Lower bounds from smaller clusters, for charges (+1, −1, +2, −2) of masses (5, 3, 1.5, 1)

Four point charges move in continuous three-dimensional space, with H = Σ pᵢ²/2mᵢ + Σᵢ<ⱼ qᵢqⱼ/rᵢⱼ and ħ = 1. Particles 1 to 4 have charges +1, −1, +2, −2 and masses 5, 3, 1.5, 1. E is the bottom of the spectrum, at zero total momentum. Labels such as 12 name groups of particles. Bound E by splitting H.

Bounds are rounded outwards (lower ones down, upper ones up). Gaps, and percentages of them, come from the printed numbers.

If H is split into pieces, E is at least the sum of their ground energies. An attraction −g/r with kinetic energy νk²/2, where the momentum k is conjugate to the separation, has the ground energy −g²/(2ν). An isolated pair has ν = 1/mᵢ + 1/mⱼ:
attracting pairs | g | ν | energy alone
12 | 1 | 8/15 | −0.9375
14 | 2 | 1.2 | −5/3
23 | 2 | 1 | −2
34 | 4 | 5/3 | −4.8

Drop the repulsions (13, 24) and divide each particle's kinetic energy equally among its attractions. Rounded down, the pairs get ν₁₂ = 4/15; ν₁₄ = 0.6; ν₂₃ = 0.5; ν₃₄ = 5/6, so E ≥ −½[1/(4/15) + 4/0.6 + 4/0.5 + 16/(5/6)] ≥ −18.809. Better, particle 1 gives 0.48 to 12 and 0.52 to 14; 2 gives 0.45 to 12 and 0.55 to 23; 3 gives 0.46 to 23 and 0.54 to 34; 4 gives 0.38 to 14 and 0.62 to 34. Then ν₁₂ = 0.246; ν₁₄ = 0.484; ν₂₃ = 0.49; ν₃₄ = 0.98, and E ≥ −½[1/0.246 + 4/0.484 + 4/0.49 + 16/0.98] ≥ −18.410.

At zero total momentum p₁ can be eliminated, and any combination Σcₙpₙ with cⱼ − cᵢ = 1 (and c₁ = 0) is conjugate to the separation of i and j. A semidefinite program picks
k₁₂ = p₂ + 0.52p₃ + 0.39p₄, ν₁₂ = 0.325
k₁₄ = 0.31p₂ + 0.53p₃ + p₄, ν₁₄ = 0.729
k₂₃ = −0.41p₂ + 0.59p₃ + 0.23p₄, ν₂₃ = 0.702
k₃₄ = −0.12p₂ − 0.48p₃ + 0.52p₄, ν₃₄ = 1.396
To three decimals, Σνk² is 0.533p₂² + 0.859p₃² + 1.193p₄² + 0.399p₂·p₃ + 0.399p₂·p₄ + 0.398p₃·p₄, and twice the kinetic energy is 0.533p₂² + 0.867p₃² + 1.2p₄² + 0.4p₂·p₃ + 0.4p₂·p₄ + 0.4p₃·p₄. Unrounded, the latter minus the former is positive semidefinite. So E ≥ −½[1/0.325 + 4/0.729 + 4/0.702 + 16/1.396] ≥ −12.862.

A triple can also keep part of a repulsion. Each takes a positive part of the kinetic form, which fixes its three ν (rounded here, with their shares of the isolated values; the rest of each is spent in triples that lack that pair). Its energy is at least inf (hφ)/φ for its Hamiltonian h and any φ > 0 (Barta). Here log φ is a polynomial of 255 terms in compactified distances, and Bernstein expansions verify the infimum. With optimized shares:
124: potential −0.44/r₁₂ − 0.24/r₁₄ + 0.26/r₂₄, with ν₁₂ = 0.2215 (42%), ν₁₄ = 0.1324 (11%), ν₂₄ = 0.0278 (2.1%). Its pair 12 alone would have −0.4370, and the triple is above −0.4412.
123: potential −0.56/r₁₂ − 0.38/r₂₃ + 0.36/r₁₃, with ν₁₂ = 0.2850 (53%), ν₂₃ = 0.2224 (22%), ν₁₃ = 0.0306 (3.5%). Its pair 12 alone would have −0.5502, and the triple is above −0.5937.
234: potential −1.62/r₂₃ − 2/r₃₄ + 1.74/r₂₄, with ν₂₃ = 0.7041 (70%), ν₃₄ = 0.8084 (49%), ν₂₄ = 0.1675 (13%). Its pair 34 alone would have −2.474, and the triple is above −2.4881.
134: potential −1.76/r₁₄ − 2/r₃₄ + 1.64/r₁₃, with ν₁₄ = 0.9518 (79%), ν₃₄ = 0.8561 (51%), ν₁₃ = 0.1129 (13%). Its pair 34 alone would have −2.336, and the triple is above −2.5066.
So E ≥ −0.4412 − 0.5937 − 2.4881 − 2.5066 ≥ −6.030.

From above, the separately calculated fragments 12 + 34 give E ≤ −5.737, which 200 correlated Gaussians don't improve. Relative to that energy:
pieces | E ≥ | gap | seconds
pairs, equal shares | −18.809 | 228% | –
pairs, tuned shares | −18.410 | 221% | –
pairs, mixed momenta | −12.862 | 124% | 0.04
triples | −6.030 | 5.1% | 140
Thus −6.030 ≤ E ≤ −5.737, from the row for triples. Triples close 96% of the gap that pairs leave.

The rest is uncertified. The triples' own trial energies add up to −6.006, so up to about 8.2% of their gap comes from bounding them, and the rest from the splitting. With the repulsions dropped, the best triples would give about −12.4. The last column is the loss, relative to |E|, of the best splitting without that triple and its copies.
triple | loss without it
124 | 0.74%
123 | 1.2%
234 | 31%
134 | 34%